Masses 1, 4 and 5 with charges 3, 1 and 2 in a 3D trap, at coupling 0.2

In the 3D continuum (ħ = 1), with no exchange symmetry imposed,
H = p₁²/2 + p₂²/8 + p₃²/10 + 3r₁²/2 + r₂²/2 + r₃² + 0.6/r₁₂ + 1.2/r₁₃ + 0.4/r₂₃.
Bound the lowest energy E.

Final and intermediate bounds are rounded outwards (lower ones down, upper ones up), with their coefficients rounded in the safe direction. Gaps come from the printed bounds.

1. No repulsion. Dropping the positive repulsion leaves independent oscillators, so E ≥ (3/2)(√3 + 1/2 + √10/5) ≥ 4.296.

2. Tangents. By convexity in r², g/r ≥ 3g/(2d) − gr²/(2d³):
d = 1.4: 0.6/r₁₂ ≥ 0.6428 − 0.219r₁₂²/2
d = 1.3: 1.2/r₁₃ ≥ 1.3846 − 0.547r₁₃²/2
d = 1.3: 0.4/r₂₃ ≥ 0.4615 − 0.183r₂₃²/2
The potential is then at least 2.4889 + Σ Kᵢⱼrᵢ·rⱼ/2, with K = [2.234, 0.219, 0.547; 0.219, 0.598, 0.183; 0.547, 0.183, 1.27].

3. A sum of squares. For symmetric B and the mass matrix M, Σ ‖(∇ⱼ + (Br)ⱼ)ψ‖²/(2mⱼ) ≥ 0 says that the kinetic energy plus r·BM⁻¹Br/2 is at least (3/2)Σ Bᵢᵢ/mᵢ. B = [1.48, 0.11, 0.28; 0.11, 1.51, 0.18; 0.28, 0.18, 2.42] leaves
K − BM⁻¹B = [0.024895, 0.004595, −0.00787; 0.004595, 0.009395, −0.00287; −0.00787, −0.00287, 0.01222],
which is diagonally dominant, hence nonnegative. Dropping it, E ≥ 2.4889 + (3/2)(1.48 + 1.51/4 + 2.42/5) ≥ 6.001.

4. A Gaussian trial state. In exp(−r·Cr/20), ⟨pᵢ²⟩ = 0.15Cᵢᵢ, and each Cartesian component has the covariance 5C⁻¹. A component of rᵢⱼ has the variance σ² = 5(C⁻¹ᵢᵢ + C⁻¹ⱼⱼ − 2C⁻¹ᵢⱼ), and ⟨1/rᵢⱼ⟩ = √(2/π)/σ. Take C = [15, 1, 3; 1, 14, 2; 3, 2, 23], whose leading minors are 15, 209, 4633, with C⁻¹ = [318, −17, −40; −17, 336, −27; −40, −27, 209]/4633.
Kinetic energy: 0.075(15 + 14/4 + 23/5) = 1.7325
Trap: (15/2)(3·318 + 336 + 2·209)/4633 ≤ 2.7650
Repulsion: √(1853.2/π)·(0.6/√688 + 1.2/√607 + 0.4/√599) ≤ 2.1355
So E ≤ 1.7325 + 2.7650 + 2.1355 = 6.633.

Result: 6.001 ≤ E ≤ 6.633. The gap is 27.0% of the trial energy's rise above step 1, 2.337.

Second case. With no exchange symmetry imposed,
H = p₁²/2 + p₂²/8 + p₃²/10 + 3r₁²/2 + r₂²/2 + r₃² + 1.5/r₁₂ + 3/r₁₃ + 1/r₂₃.

1. No repulsion. As in the last case.

2. Tangents. By convexity in r², g/r ≥ 3g/(2d) − gr²/(2d³):
d = 1.7: 1.5/r₁₂ ≥ 1.3235 − 0.306r₁₂²/2
d = 1.6: 3/r₁₃ ≥ 2.8125 − 0.733r₁₃²/2
d = 1.6: 1/r₂₃ ≥ 0.9375 − 0.245r₂₃²/2
The potential is then at least 5.0735 + Σ Kᵢⱼrᵢ·rⱼ/2, with K = [1.961, 0.306, 0.733; 0.306, 0.449, 0.245; 0.733, 0.245, 1.022].

3. A sum of squares. B = [1.38, 0.17, 0.4; 0.17, 1.27, 0.24; 0.4, 0.24, 2.04] leaves
K − BM⁻¹B = [0.017375, −0.001775, 0.0076; −0.001775, 0.005355, 0.00288; 0.0076, 0.00288, 0.01528],
which is diagonally dominant, hence nonnegative. Dropping it, E ≥ 5.0735 + (3/2)(1.38 + 1.27/4 + 2.04/5) ≥ 8.231.

4. A Gaussian trial state. Take C = [13, 2, 5; 2, 11, 3; 5, 3, 18], whose leading minors are 13, 139, 2170, with C⁻¹ = [189, −21, −49; −21, 209, −29; −49, −29, 139]/2170.
Kinetic energy: 0.075(13 + 11/4 + 18/5) ≤ 1.4513
Trap: (15/2)(3·189 + 209 + 2·139)/2170 ≤ 3.6429
Repulsion: √(868/π)·(1.5/√440 + 3/√426 + 1/√406) ≤ 4.4297
So E ≤ 1.4513 + 3.6429 + 4.4297 ≤ 9.524.

Result: 8.231 ≤ E ≤ 9.524. The gap is 24.7% of the trial energy's rise above step 1, 5.228.

Third case. With no exchange symmetry imposed,
H = p₁²/2 + p₂²/8 + p₃²/10 + 3r₁²/2 + r₂²/2 + r₃² + 3/r₁₂ + 6/r₁₃ + 2/r₂₃.

1. No repulsion. Dropping the positive repulsion leaves independent oscillators, so E ≥ (3/2)(√3 + 1/2 + √10/5) ≥ 4.29.

2. Tangents. By convexity in r², g/r ≥ 3g/(2d) − gr²/(2d³):
d = 2: 3/r₁₂ ≥ 2.25 − 0.375r₁₂²/2
d = 1.9: 6/r₁₃ ≥ 4.736 − 0.875r₁₃²/2
d = 2: 2/r₂₃ ≥ 1.5 − 0.25r₂₃²/2
The potential is then at least 8.486 + Σ Kᵢⱼrᵢ·rⱼ/2, with K = [1.75, 0.375, 0.875; 0.375, 0.375, 0.25; 0.875, 0.25, 0.875].

3. A sum of squares. B = [1.29, 0.22, 0.53; 0.22, 1.1, 0.21; 0.53, 0.21, 1.69] leaves
K − BM⁻¹B = [0.01762, 0.00844, 0.00061; 0.00844, 0.01528, 0.00467; 0.00061, 0.00467, 0.011855],
which is diagonally dominant, hence nonnegative. Dropping it, E ≥ 8.486 + (3/2)(1.29 + 1.1/4 + 1.69/5) ≥ 11.34.

4. A Gaussian trial state. Take C = [12, 3, 6; 3, 8, 3; 6, 3, 14], whose leading minors are 12, 87, 930, with C⁻¹ = [103, −24, −39; −24, 132, −18; −39, −18, 87]/930.
Kinetic energy: 0.075(12 + 8/4 + 14/5) = 1.26
Trap: (15/2)(3·103 + 132 + 2·87)/930 ≤ 4.960
Repulsion: √(372/π)·(3/√283 + 6/√268 + 2/√255) ≤ 7.292
So E ≤ 1.26 + 4.960 + 7.292 ≤ 13.52.

Result: 11.34 ≤ E ≤ 13.52. The gap is 23.6% of the trial energy's rise above step 1, 9.23.